Barta's bound for the XY model on a 13-site fragment of the kagome lattice

For 13 spins 1/2, H = Σ (−SᵢˣSⱼˣ − SᵢʸSⱼʸ) over 18 bonds: the path 4–5–…–9, 1–4, 1–5, 2–6, 2–7, 3–8, 3–9, 5–10, 6–10, 7–11, 8–11, 10–12, 11–13, 12–13. Bound the lowest energy E with total Sᶻ = 1/2, and the step from E to the lowest energy with Sᶻ = 3/2.

Bounds are rounded outwards (lower ones down, upper ones up) unless marked “about”, and the stars' minima are rounded down. Errors and the step's range come from the printed bounds.

Every exchange element is −1/2, though the graph has odd loops, so E ≥ min Hψ/ψ for any ψ > 0 on the 1716 configurations with 6 spins down. If a counts antiparallel bonds, ψ = 1 has Hψ/ψ = −0.5a. As a is at most 13 and averages 18×2×6×7/(13×12) = 126/13, −6.5 ≤ E ≤ −4.846.

Take ψ = tᵃ with t = 1.15. Exchanging an antiparallel bond's spins adds −½t^(the change in a) to the diagonal energy. The worst configuration at each a:
a | configurations | down spins of the worst | Hψ/ψ
13 | 98 | {1,3,6,7,11,12} | −½(6 + 4t⁻¹ + 3t⁻²) ≥ −5.874
12 | 235 | {1,3,6,7,8,12} | −½(2t + 7 + 2t⁻¹ + t⁻²) ≥ −5.898
11 | 310 | {1,5,7,8,11,12} | −½(4t² + t + 2 + 2t⁻¹ + 2t⁻²) ≥ −5.846
10 | 320 | {1,7,8,10,11,12} | −½(4t² + 3t + 3) ≥ −5.870
9 | 310 | {1,4,7,8,11,12} | −½(t⁴ + 5t² + 2t + t⁻²) ≥ −5.709
8 | 188 | {5,6,7,8,10,11} | −½(2t³ + 6t²) ≥ −5.489
7 | 164 | {2,3,5,6,9,10} | −½(t⁴ + t³ + 5t²) ≥ −4.942
6 | 46 | {1,3,4,9,12,13} | −½(2t³ + 4t²) ≥ −4.166
5 | 36 | {2,6,7,10,12,13} | −½(2t⁴ + t³ + 2t) ≥ −3.660
4 | 3 | {1,3,4,5,8,9} | −½(2t⁴ + 2t³) ≥ −3.270
3 | 6 | {1,4,5,10,12,13} | −½(t⁴ + 2t³) ≥ −2.396
So E ≥ −5.898. Raising t worsens the row a = 10, and lowering it a = 12. Numerically, those values of a hold 15% and 32% of the true state's weight.

For comparison, a star of d bonds with Sᶻ = m has its lowest level at −Δ/4 − ½√((d+1)²/4 + (Δ² − 1)m²) if |m| ≤ (d − 1)/2, where Δ = 0 is the zz coupling. Its polarized states, at Δd/4, lie higher. H is half the sum of the stars of 2, 3 and 4 bonds around every site, with the minima −½√(1.5² − 1×0.5²), −4/4 and −½√(2.5² − 1×0.5²), so E ≥ ½(−7×0.708 − 2×1 − 4×1.225) = −5.928.

The eigenvector certifies −5.38155 ≤ E ≤ −5.38154. Barta's and Rayleigh's bounds, each optimized, with parameters counted after symmetry and errors relative to that upper end:
  tᵃ (1 parameter): −5.896 (9.6%) and −5.266 (2.1%)
  a factor per bond and site (14 parameters): −5.682 (5.6%) and −5.341 (0.75%)
  + pairs at distance 2 (23 parameters, 0.1 s): −5.495 (2.1%) and −5.3767 (0.090%)
  + all pairs (30 parameters, 0.1 s): −5.425 (0.81%) and −5.38085 (0.013%)
Rayleigh's best t is about 1.270, and at its unrounded value Barta's bound is about −6.9.

With 5 spins down, such functions give [−5.203, −5.13556]. So by them alone the step lies between −5.203 + 5.38085 = 0.17785 and −5.13556 + 5.425 = 0.28944. That sector's eigenvector certifies [−5.13622, −5.13621], and the two eigenvectors narrow the difference to [0.24532, 0.24534].